What does it cost to align the spins of Fm³⁸⁺?

The fermium ion Fm³⁸⁺ has 62 electrons and a fixed nucleus, with H = Σᵢ(−½∇ᵢ² − 100/rᵢ) + W (continuum, nonrelativistic, atomic units), where W sums 1/rᵢⱼ over 1891 pairs. Bound the lowest energy E(S) at total spin S = 0, 5, 9, 14, 19, 23, 26, 30 and 31, and compare it with the ground state's, E₀.

Bounds, including those on the percentage cost of full polarization, are rounded outwards (lower ones down, upper ones up). Gaps and percentages come from the printed numbers.

The Hartree–Fock determinant [Kr] 4d¹⁰ 4f¹⁴ 5s² ¹S gives E₀ ≤ −30577. A multiplet of spin S or more has a component with 31 + S electrons up and 31 − S down, which fill levels separately. Without W, shell n holds n² of each at −5000/n²:

S | up, by shell | down, by shell | Σ 1/(2n²) | E(S) ≥
0 | 1 + 4 + 9 + 16 + 1 | 1 + 4 + 9 + 16 + 1 | 101/25 | −40400
5 | 1 + 4 + 9 + 16 + 6 | 1 + 4 + 9 + 12 | 799/200 | −39950
9 | 1 + 4 + 9 + 16 + 10 | 1 + 4 + 9 + 8 | 79/20 | −39500
14 | 1 + 4 + 9 + 16 + 15 | 1 + 4 + 9 + 3 | 623/160 | −38938
19 | 1 + 4 + 9 + 16 + 20 | 1 + 4 + 7 | 341/90 | −37889
23 | 1 + 4 + 9 + 16 + 24 | 1 + 4 + 3 | 547/150 | −36467
26 | 1 + 4 + 9 + 16 + 25 + 2 | 1 + 4 | 127/36 | −35278
30 | 1 + 4 + 9 + 16 + 25 + 6 | 1 | 37/12 | −30834
31 | 1 + 4 + 9 + 16 + 25 + 7 | 0 | 187/72 | −25973

This already excludes S = 31 for the ground state. Smearing the 62 electrons to Gaussians of width s lowers their repulsion, and their difference from a screening charge (charges q shaped like exp(−r²/a²)) has a positive Coulomb energy. Dropping that square gives Onsager's inequality W ≥ Σᵢu(rᵢ) − D, with u(r) = maxₛ[Σq erf(r/√(a² + s²))/r − 1/(√(2π)s)] and D = ΣΣqq′/√(π(a² + a′²)). That leaves independent electrons, whose lowest levels we add up. In −½∇² − 100/r + u with no condition on the spin, (q, a) = (1.8, 0.015), (6.4, 0.043), (16.5, 0.11), (36.9, 0.27) gives D ≤ 8669.90 and, per electron, the lower bounds 1s² −4470.17, 2s² −833.55, 2p⁶ −812.23, 3s² −252.20, 3p⁶ −241.23, 3d¹⁰ −220.31, 4s² −99.83, 4p⁶ −94.50, 4d¹⁰ −84.40, 4f¹⁴ −70.28, 5s² −52.38, so E₀ ≥ −22335.04 − 8669.90 ≥ −31005.

Refitting the screening for each S, and taking a determinant of that spin, brackets each excitation energy:

S | determinant | E(S) ≤ | E(S) ≥ | E(S) − E₀
0 | [Kr] 4d¹⁰ 4f¹⁴ 5s² | −30577 | −31005 | 0 to 428
5 | [Kr] 4d¹⁰ 4f¹⁰ 5s 5p³ 5d² | −30486 | −30906 | 0 to 519
9 | [Kr] 4d⁹ 4f⁷ 5s 5p³ 5d⁵ 5f | −30361 | −30769 | 0 to 644
14 | [Ar] 3d¹⁰ 4s² 4p⁵ 4d⁵ 4f⁷ 5s 5p³ 5d⁵ 5f⁶ | −30111 | −30503 | 74 to 894
19 | [Ar] 3d⁸ 4s 4p³ 4d⁵ 4f⁷ 5s 5p³ 5d⁵ 5f⁷ 5g⁴ | −29520 | −29886 | 691 to 1485
23 | [Ne] 3s² 3p⁵ 3d⁵ 4s 4p³ 4d⁵ 4f⁷ 5s 5p³ 5d⁵ 5f⁷ 5g⁸ | −28667 | −29002 | 1575 to 2338
26 | [Ne] 3s 3p³ 3d⁵ 4s 4p³ 4d⁵ 4f⁷ 5s 5p³ 5d⁵ 5f⁷ 5g⁹ 6s 6p | −27941 | −28249 | 2328 to 3064
30 | 1s² 2s 2p³ 3s 3p³ 3d⁵ 4s 4p³ 4d⁵ 4f⁷ 5s 5p³ 5d⁵ 5f⁷ 5g⁹ 6s 6p³ 6d² | −24515 | −24754 | 5823 to 6490
31 | 1s 2s 2p³ 3s 3p³ 3d⁵ 4s 4p³ 4d⁵ 4f⁷ 5s 5p³ 5d⁵ 5f⁷ 5g⁹ 6s 6p³ 6d³ | −19951 | −20151 | 10426 to 11054

Here are the certificates for four of these rows. For S = 9, (q, a) = (2.8, 0.018), (11.6, 0.062), (24, 0.17), (23.2, 0.39) and D ≤ 8122.68 (the unrounded sum of self-energies near 174, 866, 1352, 551 and cross terms near 568, 444, 188, 1736, 769, 1477). For S = 14, (q, a) = (2.4, 0.017), (9.4, 0.055), (24.1, 0.15), (25.8, 0.42) and D ≤ 7813.04 (the unrounded sum of self-energies near 135, 641, 1545, 632 and cross terms near 442, 432, 166, 1600, 646, 1573). For S = 26, (q, a) = (2.2, 0.016), (9, 0.053), (16, 0.16), (34.4, 0.42) and D ≤ 6517.57 (the unrounded sum of self-energies near 121, 610, 638, 1124 and cross terms near 404, 247, 203, 964, 825, 1382). For S = 31, (q, a) = (2.5, 0.027), (9.1, 0.087), (21.7, 0.23), (28.4, 0.5) and D ≤ 5382.79 (the unrounded sum of self-energies near 92.3, 380, 817, 644 and cross terms near 282, 264, 160, 906, 575, 1264). Lower bounds on the filled levels:

subshell | S = 9 | S = 14 | S = 26 | S = 31
1s | 1↑ 1↓ −4480.54 | 1↑ 1↓ −4490.90 | 1↑ 1↓ −4543.60 | 1↑ −4657.64
2s | 1↑ 1↓ −844.66 | 1↑ 1↓ −852.69 | 1↑ 1↓ −899.18 | 1↑ −957.41
2p | 3↑ 3↓ −823.22 | 3↑ 3↓ −831.61 | 3↑ 3↓ −879.88 | 3↑ −946.65
3s | 1↑ 1↓ −263.40 | 1↑ 1↓ −269.33 | 1↑ −298.79 | 1↑ −323.51
3p | 3↑ 3↓ −252.53 | 3↑ 3↓ −258.62 | 3↑ −289.68 | 3↑ −316.93
3d | 5↑ 5↓ −231.77 | 5↑ 5↓ −238.18 | 5↑ −273.20 | 5↑ −304.01
4s | 1↑ 1↓ −107.00 | 1↑ 1↓ −110.94 | 1↑ −123.61 | 1↑ −134.15
4p | 3↑ 3↓ −101.74 | 3↑ 2↓ −105.76 | 3↑ −118.97 | 3↑ −130.29
4d | 5↑ 4↓ −91.87 | 5↑ −96.06 | 5↑ −110.56 | 5↑ −122.76
4f | 7↑ −78.63 | 7↑ −83.09 | 7↑ −99.80 | 7↑ −111.99
5s | 1↑ −55.10 | 1↑ −56.62 | 1↑ −61.22 | 1↑ −65.80
5p | 3↑ −52.59 | 3↑ −54.11 | 3↑ −58.83 | 3↑ −63.63
5d | 5↑ −47.99 | 5↑ −49.51 | 5↑ −54.46 | 5↑ −59.43
5f | 1↑ −42.11 | 6↑ −43.62 | 7↑ −48.77 | 7↑ −53.47
5g | empty | empty | 9↑ −41.98 | 9↑ −45.98
6s | empty | empty | 1↑ −36.39 | 1↑ −38.26
6p | empty | empty | 1↑ −35.12 | 3↑ −37.08
6d | empty | empty | empty | 3↑ −34.82

So E(9) ≥ −22646.01 − 8122.68 ≥ −30769, E(14) ≥ −22689.85 − 7813.04 ≥ −30503, E(26) ≥ −21731.32 − 6517.57 ≥ −28249 and E(31) ≥ −14768.01 − 5382.79 ≥ −20151. As −30503 > −30577, every ground state of Fm³⁸⁺ has S ≤ 13. S = 9 is not excluded: its determinant is 216 above the best one, but its gap is 408. Between neighbouring rows the bounds prove E(14) < E(19), E(19) < E(23), E(23) < E(26), E(26) < E(30) and E(30) < E(31).

Each gap, split by evaluating the steps in the determinant, against its exchange energy X (uncertified):

S | gap | smearing loss | dropped square | the rest | X | gap/X
0 | 428 | 187 | 239 | 2 | 446 | 0.96
5 | 420 | 183 | 233 | 4 | 439 | 0.96
9 | 408 | 177 | 228 | 3 | 434 | 0.94
14 | 392 | 170 | 219 | 3 | 430 | 0.91
19 | 366 | 156 | 206 | 4 | 424 | 0.86
23 | 335 | 142 | 190 | 3 | 412 | 0.81
26 | 308 | 128 | 178 | 2 | 407 | 0.76
30 | 239 | 96 | 140 | 3 | 375 | 0.64
31 | 200 | 74 | 125 | 1 | 350 | 0.57

From S = 0 to 31 the antiparallel pairs, which no Fermi hole keeps apart, go from 961 to 0, and the smearing loss from 42% to 21% of X. Full polarization costs between 34.0% and 35.7% of the total binding energy.